Pairing of 16 active electrons in shells of a cubic grain: quasi-spin bounds

Above six frozen levels, the model keeps four levels at ε = 0, 1, 2, 4 (in model units), with room for 3, 3, 3, 6 time-reversed pairs. Of the 16 electrons, one in level 1 and one in level 4 stay unpaired (seniority 2), and their fixed energy 4 is left out. With p_j pairs in level j, and S₊ = Σ S_j₊ creating a pair in any state,
H = 2 p₂ + 4 p₃ + 8 p₄ − G S₊S₋, G = 0.3.
Bound the lowest energy E in this sector.

Bounds are rounded outwards (lower ones down, upper ones up), and the terms that go into them to the safe side. Gaps come from the printed numbers, unless stated otherwise.

Blocking leaves Ω = 2, 3, 3, 5 places for 7 pairs. The levels are quasi-spins 1, 3/2, 3/2, 5/2, with S_j₊S_j₋ = p_j(Ω_j − p_j + 1). The Fermi sea p = (2, 3, 2, 0) gives E ≤ 14 − 0.3·(2·1 + 3·1 + 2·2) = 11.3. The total quasi-spin is ≤ 13/2, so its Casimir gives S₊S₋ ≤ 7·7 = 49 and E ≥ 14 − 0.3·49 = −0.7. The state φ that attains 49 fills each level to 7/13, and has energy (7/13)·58 − 14.7 ≤ 16.531.

Schur complement. The state φ draws 7 of 13 places without replacement, so its energy variance is (7·6/12)·[380/13 − (58/13)²] ≤ 32.6391. Orthogonal to φ the quasi-spin is ≤ 11/2, so S₊S₋ ≤ 6·6 and H ≥ 14 − 0.3·36 = 3.2. With φ's energy rounded down, the lower root of (16.5307 − E)(3.2 − E) = 32.6391 gives E ≥ 1.086.

Cauchy–Schwarz. Here the hole ordering S₊S₋ = S₋S₊ + 1 does better. With weights w = 0.1, 0.23, 0.26, 0.41 of sum 1, S₋S₊ ≤ Σ S_j₋S_j₊/w_j, so H ≥ Σ f_j(p_j) − 0.3 with convex f_j:
f₁ = −(0.3/0.1)(p + 1)(2 − p), increments 0, 6.000
f₂ = 2 p − (0.3/0.23)(p + 1)(3 − p), increments 0.696, 3.304, 5.913
f₃ = 4 p − (0.3/0.26)(p + 1)(3 − p), increments 2.846, 5.154, 7.462
f₄ = 8 p − (0.3/0.41)(p + 1)(5 − p), increments 5.805, 7.268, 8.732, 10.195, 11.659
The 7 smallest increments end at 5.913 (next: 6.000) and give p = (1, 3, 2, 1), so E ≥ −6 + 6 + 4.5384 + 2.1463 − 0.3 ≥ 6.384.

Barta. No off-diagonal element of H is positive, so E is at least the least local energy Hψ/ψ of any ψ > 0. With the amplitude Π x_j^p_j on each placement of the 7 pairs, Hψ/ψ = Σ 2ε_j p_j − G[7 + (Σ p_j/x_j)(Σ (Ω_j − p_j) x_j)]. For x = 1, 0.858, 0.588, 0.232, the five lowest of the 43 fillings p and the highest are
(2, 3, 2, 0): 14 − 0.3·(7 + 8.8979·1.748) ≥ 7.233
(2, 0, 0, 5): 40 − 0.3·(7 + 23.5518·4.338) ≥ 7.249
(0, 0, 2, 5): 48 − 0.3·(7 + 24.9531·5.162) ≥ 7.257
(1, 0, 1, 5): 44 − 0.3·(7 + 24.2525·4.75) ≥ 7.340
(1, 1, 0, 5): 42 − 0.3·(7 + 23.71723·4.48) ≥ 8.024
(0, 2, 3, 2): 32 − 0.3·(7 + 16.0538·3.554) ≥ 12.783
So E ≥ 7.233.

Two-level pieces. Write H as a sum of three pieces, each with one step of the spectrum and a share of G, so that E is at least the sum of their minima. With q pairs above level k, a piece is tridiagonal in q, for two quasi-spins that Perron–Frobenius makes maximal.
k | piece | quasi-spins | q | lowest ≥
1 | 2 q − 0.003 S₊S₋ | 1, 11/2 | 5 to 7 | 9.8886
2 | 2 q − 0.084 S₊S₋ | 5/2, 4 | 2 to 7 | 1.9803
3 | 4 q − 0.213 S₊S₋ | 4, 5/2 | 0 to 5 | −4.3670
Piece 1 has diagonal (9.889, 11.886, 13.895) and off-diagonal −0.003·(√72, √70). Shifted by −9.8886, its pivots are 0.000400, 0.377, 4.0 > 0.
Piece 2 has diagonal (2.404, 3.816, 5.564, 7.648, 10.068, 12.824) and off-diagonal −0.084·(√90, √160, √180, 12, √70). Shifted by −1.9803, its pivots are 0.424, 0.337, 0.233, 0.210, 3.25, 11 > 0.
Piece 3 has diagonal (−2.982, −0.899, 2.036, 5.823, 10.462, 15.953) and off-diagonal −0.213·(√70, 12, √180, √160, √90). Shifted by 4.3670, its pivots are 1.39, 1.17, 0.843, 0.500, 0.321, 7.6 > 0.
Summing all three, E ≥ 7.501.

The projected BCS state (S₁₊ + 0.69 S₂₊ + 0.39 S₃₊ + 0.12 S₄₊)⁷|blocked⟩/7! has a squared norm of about 0.0210, the t⁷ coefficient of (1 + t)² (1 + 0.4761 t)³ (1 + 0.1521 t)³ (1 + 0.0144 t)⁵. It has ⟨p⟩ ≈ 1.87, 2.61, 1.95, 0.573 and, from unrounded values, Σ 2ε_j⟨p_j⟩ ≤ 17.60195 and ⟨S₊S₋⟩ ≥ 28.97418, so E ≤ 17.60195 − 0.3·28.97418 ≤ 8.9097. Barta's least and greatest local energies Hψ/ψ for a converged ψ > 0 (43 components, 10 ms) give 8.8704 ≤ E ≤ 8.8705, with ⟨p⟩ ≈ 1.87, 2.62, 1.96, 0.543. That upper bound is a gain of 2.4295 on the sea, of which this projected state misses 1.6%.

The column G = 0.3 gives the gap from each lower bound above to 8.8705, as a share of that gain. The other two use their own gains, and retuned, unrounded bounds.
method | G = 0.075 | G = 0.3 | G = 1.2 | time
Casimir | 2980% | 394% | 46% | <1 ms
Schur | 3834% | 320% | 14% | <1 ms
Cauchy–Schwarz | 661% | 102% | 55% | 50 ms
Barta | 291% | 67% | 3.2% | 20 ms
two-level pieces | 407% | 56% | 2.5% | 40 ms